Twelve impenetrable particles of unequal masses

Point particles of masses 1, 4, 1, 3, 3, 6, 3, 3, 1, 6, 1 and 4 keep that order in a hard box of length 1. H = −Σ(1/mᵢ)∂ᵢ², and ψ vanishes at every contact, so this is a billiard in a 12-simplex. Bound its ground energy E, in units of π².

Bounds are rounded outwards (lower ones down, upper ones up). Percentages come from the printed bounds.

Equal masses m are free fermions with E = 650/m, and adding mass lowers E, so 325/3 ≤ E ≤ 650.

Let s₀, …, s₁₂ be the gaps. Their product φ is positive, and its local energy Hφ/φ, whose minimum is a lower bound (Barta), is 2/(s₀s₁) + 1/(2s₁s₂) + 2/(s₂s₃) + 2/(3s₃s₄) + 2/(3s₄s₅) + 1/(3s₅s₆) + 2/(3s₆s₇) + 2/(3s₇s₈) + 2/(s₈s₉) + 1/(3s₉s₁₀) + 2/(s₁₀s₁₁) + 1/(2s₁₁s₁₂). Apply AM–GM with the weights (8, 2, 7, 3, 4, 2, 4, 3, 7, 1, 7, 4)/52. The resulting monomial is least at s = (8, 10, 9, 10, 7, 6, 6, 7, 10, 8, 8, 11, 4)/104, so π²E ≥ 8×52³/(4⁴·6¹³·7³⁵·8³⁴·9¹⁵·10³⁰·11¹¹·12¹⁰·16⁴)^(1/52), or E ≥ 192.3.

Dropping the kinetic energy of every (k + 1)-th particle turns it into a wall that may stand anywhere. A block between walls costs e/length², and by Hölder the blocks together cost at least (Σ∛e)³. Unequal blocks are triangles and tetrahedra, certified by finite elements. Their e and all cube roots are rounded down.

k | frozen particles | blocks' masses and e | cost
1 | 1, 3, 5, 7, 9, 11 | (4) 1/4; (3) 1/3; (6) 1/6; (3) 1/3; (6) 1/6; (4) 1/4 | (0.629 + 0.693 + 0.550 + 0.693 + 0.550 + 0.629)³ ≥ 52.48
1 | 2, 4, 6, 8, 10, 12 | (1) 1; (1) 1; (3) 1/3; (3) 1/3; (1) 1; (1) 1 | (1 + 1 + 0.693 + 0.693 + 1 + 1)³ ≥ 156.2
2 | 1, 4, 7, 10 | (4, 1) 2.812; (3, 6) 1.214; (3, 1) 3.111; (1, 4) 2.812 | (1.411 + 1.066 + 1.459 + 1.411)³ ≥ 152.8
2 | 2, 5, 8, 11 | (1) 1; (1, 3) 3.111; (6, 3) 1.214; (1, 6) 2.475; (4) 1/4 | (1 + 1.459 + 1.066 + 1.352 + 0.629)³ ≥ 166.9
2 | 3, 6, 9, 12 | (1, 4) 2.812; (3, 3) 5/3; (3, 3) 5/3; (6, 1) 2.475 | (1.411 + 1.185 + 1.185 + 1.352)³ ≥ 135.2
3 | 1, 5, 9 | (4, 1, 3) 6.515; (6, 3, 3) 3.752; (6, 1, 4) 5.466 | (1.867 + 1.553 + 1.761)³ ≥ 139.0
3 | 2, 6, 10 | (1) 1; (1, 3, 3) 7.330; (3, 3, 1) 7.330; (1, 4) 2.812 | (1 + 1.942 + 1.942 + 1.411)³ ≥ 249.4
3 | 3, 7, 11 | (1, 4) 2.812; (3, 3, 6) 3.752; (3, 1, 6) 5.925; (4) 1/4 | (1.411 + 1.553 + 1.809 + 0.629)³ ≥ 157.6
3 | 4, 8, 12 | (1, 4, 1) 10.34; (3, 6, 3) 3.907; (1, 6, 1) 9.806 | (2.178 + 1.575 + 2.140)³ ≥ 204.6

Each particle moves in k of its k + 1 rows, so E ≥ 52.48 + 156.2 ≥ 208.6, E ≥ (152.8 + 166.9 + 135.2)/2 ≥ 227.4 and E ≥ (139.0 + 249.4 + 157.6 + 204.6)/3 ≥ 250.2. From above, try Πsᵃ, with a power a for each gap.

gap | adjacent Σ1/m | a | Σ(1/m)/(2a − 1) | mean s
s₀ | 1 | 3/2 | 1/2 | 4/49 = 0.082
s₁ | 1 + 1/4 = 5/4 | 3/2 | 5/8 | 4/49 = 0.082
s₂ | 1/4 + 1 = 5/4 | 3/2 | 5/8 | 4/49 = 0.082
s₃ | 1 + 1/3 = 4/3 | 3/2 | 2/3 | 4/49 = 0.082
s₄ | 1/3 + 1/3 = 2/3 | 5/4 | 4/9 | 3.5/49 = 0.071
s₅ | 1/3 + 1/6 = 1/2 | 5/4 | 1/3 | 3.5/49 = 0.071
s₆ | 1/6 + 1/3 = 1/2 | 5/4 | 1/3 | 3.5/49 = 0.071
s₇ | 1/3 + 1/3 = 2/3 | 5/4 | 4/9 | 3.5/49 = 0.071
s₈ | 1/3 + 1 = 4/3 | 3/2 | 2/3 | 4/49 = 0.082
s₉ | 1 + 1/6 = 7/6 | 3/2 | 7/12 | 4/49 = 0.082
s₁₀ | 1/6 + 1 = 7/6 | 3/2 | 7/12 | 4/49 = 0.082
s₁₁ | 1 + 1/4 = 5/4 | 3/2 | 5/8 | 4/49 = 0.082
s₁₂ | 1/4 | 1 | 1/4 | 3/49 = 0.061

With Σ(2a + 1) = 49 and the fourth column's sum, Dirichlet's integral gives π²E ≤ 48×47×(481/72)/4. A polynomial factor improves on it:

degree | terms | E ≤ | excess over 250.2 | time
0 | 1 | 381.8 | 53% | 10 ms
1 | 13 | 374.5 | 50% | 10 ms
2 | 91 | 344.1 | 38% | 30 ms
3 | 455 | 335.3 | 34% | 0.7 s

So 250.2 ≤ E ≤ 335.3, where the lower bound is that of k = 3. The last trial state has the mean gaps (0.079, 0.085, 0.086, 0.088, 0.070, 0.065, 0.065, 0.070, 0.087, 0.084, 0.083, 0.085, 0.053).